Ground-state bootstrap of a chain of quartic oscillators

On the whole of ℝ⁴, with ħ = 1, H = 0.5p_x² + p_y² + 0.5p_z² + 0.5p_w² + V and
  V = 0.5(x⁴ + y⁴ + z⁴ + w⁴) + 0.5[(x² − y²)² + (z² − w²)²] + 3y²z².
Bound the ground energy E₀ on both sides.

Bounds, including derived ones, are rounded outwards (lower ones down, upper ones up). Widths, growth factors and percentages come from the printed numbers, and keep two significant digits.

Expanded, V = x⁴ − x²y² + y⁴ + 3y²z² + z⁴ − z²w² + w⁴. The ground state is invariant under w → −w, z → −z, y → −y and x → −x. The partial derivatives of V are
  V_x = 4x³ − 2xy²
  V_y = −2x²y + 4y³ + 6yz²
  V_z = 6y²z + 4z³ − 2zw²
  V_w = −2z²w + 4w³
Stationarity, ⟨[H, O]⟩ = 0, gives
  O = xp_x: ⟨p_x²⟩ = 4⟨x⁴⟩ − 2⟨x²y²⟩
  O = yp_y: ⟨p_y²⟩ = −⟨x²y²⟩ + 2⟨y⁴⟩ + 3⟨y²z²⟩
  O = zp_z: ⟨p_z²⟩ = 6⟨y²z²⟩ + 4⟨z⁴⟩ − 2⟨z²w²⟩
  O = wp_w: ⟨p_w²⟩ = −2⟨z²w²⟩ + 4⟨w⁴⟩
So E₀ = ⟨ε⟩, with ε = 3x⁴ − 3x²y² + 3y⁴ + 9y²z² + 3z⁴ − 3z²w² + 3w⁴.

Every state has ⟨O†O⟩ ≥ 0, and the ground state also has ⟨O†[H, O]⟩ ≥ 0, as O cannot lower its energy. For O = ∂_x + W, with a polynomial W, these are ⟨P⟩ ≥ 0 and ⟨N⟩ ≥ 0, where
  P = xV_x + W² − W_x, N = ½V_xx − 2WV_x + 0.5W_x² + W_y² + 0.5W_z² + 0.5W_w², and likewise in the other variables, with their own ⟨p²⟩ from above as the first term of P.

From below:
  O = ∂_x + x: P₁ = 4x⁴ − 2x²y² + x² − 1
  O = ∂_y + y: P₂ = −x²y² + 2y⁴ + 3y²z² + y² − 1
  O = ∂_z + 1.4z: P₃ = 6y²z² + 4z⁴ − 2z²w² + 1.96z² − 1.4
  O = ∂_w + 1.1w: P₄ = −2z²w² + 4w⁴ + 1.21w² − 1.1
  ε − 0.5P₁ − P₂ − 0.5P₃ − 0.5P₄ = x⁴ − x²y² + y⁴ + 3y²z² + z⁴ − z²w² + w⁴ − 0.5x² − y² − 0.98z² − 0.605w² + 2.75
This equals 2 + 1.6y²z² + vᵀGv, where the positive pivots of G's Gaussian elimination show that it is a sum of squares:
  v = (w², z², y², x², 1), G = [1, −0.5, 0, 0, −0.3025; −0.5, 1, 0.7, 0, −0.49; 0, 0.7, 1, −0.5, −0.5; 0, 0, −0.5, 1, −0.25; −0.3025, −0.49, −0.5, −0.25, 0.75], pivots ≈ 1.0, 0.75, 0.35, 0.28, 0.040
Hence E₀ ≥ 2.

From above:
  O = ∂_x + 2.9x: N₅ = −23.2x⁴ + 11.6x²y² + 6x² − y² + 4.205
  O = ∂_y + 2.3y: N₆ = 9.2x²y² − 18.4y⁴ − 27.6y²z² − x² + 6y² + 3z² + 5.29
  O = ∂_z + 3z: N₇ = −36y²z² − 24z⁴ + 12z²w² + 3y² + 6z² − w² + 4.5
  O = ∂_w + 2.8w: N₈ = 11.2z²w² − 22.4w⁴ − z² + 6w² + 3.92
  −ε − 0.17N₅ − 0.22N₆ − 0.17N₇ − 0.18N₈ = 0.944x⁴ − 0.996x²y² + 1.048y⁴ + 3.192y²z² + 1.08z⁴ − 1.056z²w² + 1.032w⁴ − 0.8x² − 1.66y² − 1.5z² − 0.91w² − 3.34925
This equals −5.2 + 1.7y²z² + vᵀGv:
  v = (w², z², y², x², 1), G = [1.032, −0.528, 0, 0, −0.455; −0.528, 1.08, 0.746, 0, −0.75; 0, 0.746, 1.048, −0.498, −0.83; 0, 0, −0.498, 0.944, −0.4; −0.455, −0.75, −0.83, −0.4, 1.85075], pivots ≈ 1.0, 0.81, 0.36, 0.26, 0.10
Hence E₀ ≤ 5.2.

Give weight 1 to x, y, z and w and weight 2 to each momentum. Both conditions, for all O up to a total weight, and stationarity, for products of two such O, form a semidefinite program in the moments. Its least and greatest ⟨H⟩ bound E₀, and its duals are checked exactly. The width between the bounds is relative to the zero-point energy, E₀ − min V ≈ 3.14.

constraints | free moments | lower | upper | width | seconds
⟨V⟩ with position moments only | 14 | 0 | none | — | 0.09
weight 2, without ⟨O†[H, O]⟩ ≥ 0 | 14 | 2.06 | none | — | 0.1
weight 2 (19 operators) | 14 | 2.06 | 5.03 | 0.95 | 0.2
weight 3 (55 operators) | 40 | 3.124 | 3.28 | 0.050 | 0.5
weight 4 (140 operators) | 93 | 3.13719 | 3.1404 | 0.0010 | 3
weight 5 (316 operators) | 205 | 3.1373556 | 3.137372 | 5.2×10⁻⁶ | 25

Trial states give E₀ ≤ 3.158 (Hartree product) and E₀ ≤ 3.1373578 (15 oscillator states a variable). The bootstrap's upper bound passes the first at weight 4.

With constraints left out at weight 4, each bound's distance from the opposite end of the best interval, [3.1373556, 3.1373578], grows by the factor in brackets:

restriction | lower | upper
no product of two momenta | 3.13638 (×5.8) | 3.1413 (×1.3)
⟨O†O⟩ only without momenta | 2.49 (×3900) | 3.45 (×100)
⟨O†[H, O]⟩ ≥ 0 only to weight 3, stationarity kept | 3.124 (×80) | 3.28 (×47)
no O of weight 4 acts on y | 3.1328 (×27) | 3.209 (×24)
no O of weight 4 acts on z | 3.1343 (×18) | 3.195 (×19)

The same constraints bound other means. The further columns are uncertified.

mean of | certified at weight 4 | a loose optimum at weight 2, without ⟨O†[H, O]⟩ ≥ 0 | Hartree product state
x² | [0.3134, 0.3155] | 0.50 | 0.31
y² | [0.3396, 0.3412] | 0.49 | 0.34
z² | [0.2524, 0.2535] | 0.36 | 0.25
w² | [0.3060, 0.3077] | 0.47 | 0.31
x²y² | [0.1133, 0.1152] | 0.33 | 0.10
z²w² | [0.0819, 0.0832] | 0.25 | 0.076
y²w² | [0.1032, 0.1048] | 0.14 | 0.10
x⁴ | [0.26259, 0.26346] | 0.29 | 0.26
p_x² | [0.8229, 0.8245] | 0.50 | 0.83

O = x − 0.09x³ + 0.02xy² − 0.01xz² has zero mean, ⟨O[H, O]⟩ ≤ 0.4291 and ⟨O²⟩ ≥ 0.2716, so E₁ − E₀ ≤ 1.580 (diagonalization gives 1.567). The variance of x is at least 0.313, so the dipole sum rule makes its polarizability at least 4 × 0.313² ≥ 0.391. A Gaussian with variances 0.29, 0.32, 0.24 and 0.29 gives E₀ ≤ 3.2168, above the best upper bound by 2.5% of the zero-point energy.